The occupation of 3a₁ in plumbane from density matrices under an energy cap

Plumbane, PbH₄, is a regular tetrahedron with twofold axes x, y and z. It has Pb–H = 1.77 Å. Ĥ is the Coulomb Hamiltonian of 8 electrons (18 more are frozen) in 8 orbitals: 2a₁² 3t₂⁶ of Hartree–Fock (RHF) in def2-TZVP (whose core potential replaces a further 60 electrons, not counted in the labels), and the span of their 4 most occupied MP2 natural virtuals. Its rounded integrals define a finite-basis problem, not the continuum one. Energies are in mEh, with totals counted from E(RHF) = −194.075 Eh. The Fock levels are 2a₁ −712, 3t₂ −430, 3a₁ 257 and 4t₂ 351. Percentages are uncertified weights of vectors in excitations i → a of the RHF determinant (only the largest are listed).

ψ is the lowest of 468 ¹A states (in D₂), and A is the occupation of 3a₁, the number of electrons in that orbital. Operators are projected on these states. Enclose ⟨A⟩ in ψ by semidefinite programs over the 316 elements of the one- and two-electron density matrices, given the electron number N, the spin S and an upper bound U on the energy. Bounds are rounded outwards. Widths are taken from the printed bounds; other table entries, intermediate steps and diagnostics use unrounded values.

The one-electron matrix of A has the rounded eigenvalues 0 (×7), 1. Filling the unrounded ones from either end with 4 pairs gives A₋ = 0 ≤ A ≤ A₊ = 2. Every state has ⟨O†O⟩ ≥ 0 for O ~ aa (D), a†a† (Q) and a†a (G), and ⟨O†O + OO†⟩ ≥ 0 for aaa (T1) and a†aa (T2). For O ~ a†a that keep its spin and spatial symmetry, the eigenstate ψ also obeys 4 Brillouin equations ⟨[Ĥ, O]⟩ = 0 (B) and, being the lowest, stability, ⟨[O†, [Ĥ, O]]⟩ ≥ 0 (St). So ⟨A⟩ lies between the extremes of A over all density matrices that pass these tests and have ⟨Ĥ⟩ ≤ U; no gap is needed. With U = −59.44, from full CI, verified dual solutions give these intervals, whose widths are in units of 0.0501, the distance from RHF's 0 to the uncertified true 0.0501:
conditions | largest block | seconds | energy ≥ | ⟨A⟩ | width
D and occupations ≤ 2 | 12 | 0.17 | −1503 | [A₋, A₊] | 40
DQ | 12 | 0.28 | −140 | [A₋, 0.51] | 10
DQG | 16 | 0.49 | −74 | [0.00, 0.15] | 3.0
DQG + B | 16 | 0.49 | −74 | [0.00, 0.15] | 3.0
DQG + T1 + T2 | 128 | 20 | −59.59 | [0.043, 0.058] | 0.30
DQG + T1 + T2 + B | 128 | 21 | −59.59 | [0.043, 0.058] | 0.30

B removes under 3% of the DQG width. It cannot raise the energy bound, since the relaxed set is closed under orbital rotations. T1 and T2 take the distance from that bound to U from 14.56 to 0.15, for which a square-root law predicts a width of 0.15×√(0.15/14.56) ≈ 0.015; it is 0.015. Keeping occupations between 0 and 2, DQG + B gives [0.00, 0.19] without D, [0.00, 0.18] without Q and [A₋, 0.51] without G.

On states of this N and S, with the squares O†O sorted by O's spin, the DQG certificates read, with rounded multipliers, A − 0.00 ⪰ 0.000747(U − Ĥ) + squares, whose mean in ψ includes 27% from triplet G, 25% from singlet G and 22% from singlet D; and 0.15 − A ⪰ 0.00462(U − Ĥ) + squares, whose mean in ψ includes 27% from singlet Q, 24% from singlet D and 20% from triplet G. DQG's extreme one-electron density matrices (uncertified) differ most in:
element | of A | at the minimum | in ψ | at the maximum
3a₁ | 1 | 0.010 | 0.050 | 0.146
2a₁–3a₁ | 0 | 0.004 | 0.020 | 0.071
3t₂ (one orbital) | 0 | 1.982 | 1.964 | 1.926
2a₁ | 0 | 1.989 | 1.987 | 1.963
The minimum has |⟨[Ĥ, O]⟩| = 12 for the rotation of 2a₁ into 3a₁, and a violated doublet T2 condition, led by a†(3t₂) a(2a₁) a(4t₂). The maximum has |⟨[Ĥ, O]⟩| = 31 for the rotation of 2a₁ into 3a₁, and a violated doublet T2 condition, led by a†(3t₂) a(2a₁) a(4t₂).

Looser caps give these intervals, beside the extremes over genuine states under the same cap:
cap U | all ¹A states (uncertified) | DQG | DQG + B | DQG + B + St
none | – | [A₋, A₊] | [A₋, A₊] | [A₋, A₊]
0 (RHF) | [0.00, 0.30] | [A₋, 0.36] | [A₋, 0.36] | [A₋, 0.36]
−56.7 (CISD) | [0.025, 0.084] | [0.00, 0.16] | [0.00, 0.16] | [0.00, 0.16]
−59.44 (full CI) | [0.0484, 0.0517] | [0.00, 0.15] | [0.00, 0.15] | [0.00, 0.15]